A donor off centre in a square quantum well

An electron between hard walls at z = 0 and 1.5 has H = ½p² − 1/r, with r measured from z = 0.5625 on the axis, in effective atomic units. In the continuum, enclose E, the third level with L_z = 0, measured from (2/9)π².

Bounds are rounded outwards (lower ones down, upper ones up), with the costs Δ rounded down, and θ and the lowest K up. Percentages come from the printed bounds, and the one after “at most” is rounded up.

With ρ the distance in the plane, 1/r ≤ 1/ρ gives the two-dimensional level n = 5/2, E ≥ −2/25.

Subband n is sin(nπz/1.5). The next six subbands, 2, 3, 4, 5, 6 and 7, cost 3, 8, 15, 24, 35 and 48 times (2/9)π² more than the lowest, or at least Δ = 6.57, 17.5, 32.8, 52.6, 76.7 and 105. Hydrogen's ground state gives ⟨1/r⟩ ≤ √(2⟨K⟩) for the whole kinetic energy K. The ratio of that bound to K's excess over the threshold falls as K grows. So in the higher subbands it is greatest at their lowest K, about 8.78, where it's √17.56/6.57 ≤ θ = 0.64. So 0.36Δ is left after the attraction. Let V(ρ) be the elements of 1/r from the lowest subband, with V₁ the diagonal one. Keeping that subband alone, the planar well of depth V₁ bounds E from above. Completing a square with each higher subband's remaining cost gives the deeper well W = V₁ + ΣV²/(0.36Δ), which bounds it from below. The table shows three of the V. Its W sums five, unrounded, and charges the rest of the variance to the sixth Δ.
ρ | 1/ρ | V₁ | V to 2 | V to 3 | V to 4 | variance of 1/r | W | 1/ρ + 0.0001
0.06 | 16.7 | 5.81 | 2.5 | −1.5 | −2.4 | 19 | 9.43 | 16.7
0.1 | 10.0 | 4.70 | 1.7 | −1.1 | −1.4 | 7.0 | 6.33 | 10.0
0.2 | 5.00 | 3.28 | 0.85 | −0.57 | −0.50 | 1.3 | 3.66 | 5.00
0.5 | 2.00 | 1.74 | 0.19 | −0.15 | −0.046 | 0.062 | 1.76 | 2.00
0.9 | 1.11 | 1.05 | 0.051 | −0.041 | −0.0033 | 0.0044 | 1.05 | 1.11
2 | 0.500 | 0.494 | 0.0059 | −0.0049 | 2.6e-4 | 6.0e-5 | 0.494 | 0.500
4 | 0.250 | 0.249 | 7.8e-4 | −6.5e-4 | 5.5e-5 | 1.0e-6 | 0.249 | 0.250
7 | 0.143 | 0.143 | 1.5e-4 | −1.2e-4 | 1.1e-5 | 3.8e-8 | 0.143 | 0.143
10 | 0.100 | 0.0999 | 5.1e-5 | −4.3e-5 | 4.0e-6 | 4.5e-9 | 0.0999 | 0.100
30 | 0.0333 | 0.0333 | 1.9e-6 | −1.6e-6 | 1.5e-7 | 6.1e-12 | 0.0333 | 0.0334
The last column is proved to exceed W, so E ≥ −0.0001 − 1²/(2·2.5²) ≥ −0.0801, which gains nothing. The mean squared separation along z is 2.25·(19/192 − 0.5/π²) ≈ 0.10867, so far out V₁ ≈ 1/ρ − 0.0543/ρ³.

Fine staircases put V₁'s level between −0.06811 and −0.06795, so E ≤ −0.06795. All the V² add up to the variance of 1/r in the lowest subband, so W's sum can stop after a few terms, with the remainder charged to the next Δ:
terms | next Δ | lower | gap/binding | seconds
0 | 6.57 | −0.07570 | 11% | 0.7
1 | 17.5 | −0.07191 | 5.8% | 0.7
2 | 32.8 | −0.07115 | 4.7% | 0.7
3 | 52.6 | −0.07096 | 4.4% | 0.8
5 | 105 | −0.07082 | 4.2% | 0.7
So one subband misses at most 4.3% of the binding energy, which is taken at the upper bound. The staircases' own error is 5.6% of the last gap.

The one-subband state has ⟨ρ⟩ ≈ 11.1 and ⟨V₁⟩ ≈ 0.129, and ⟨V²⟩/Δ is 0.0043/6.57 ≈ 6.5e-4 for 2, 0.0017/17.5 ≈ 9.7e-5 for 3, 0.0030/32.8 ≈ 9.1e-5 for 4, 1.9e-4/52.6 ≈ 3.6e-6 for 5 and 7.2e-4/76.7 ≈ 9.4e-6 for 6 (uncertified).

Moving the donor (at the centre only odd n couple):
its z | θ | lower | upper | gap/binding
0.75 | 0.36 | −0.070029 | −0.069102 | 1.3%
0.5625 | 0.64 | −0.07082 | −0.06795 | 4.2%
0.375 | 0.64 | −0.06850 | −0.06502 | 5.4%
0.1875 | 0.64 | −0.06322 | −0.06148 | 2.8%
0 | 0.64 | −0.059017 | −0.058369 | 1.1%
−0.375 | 0.64 | −0.054025 | −0.053791 | 0.44%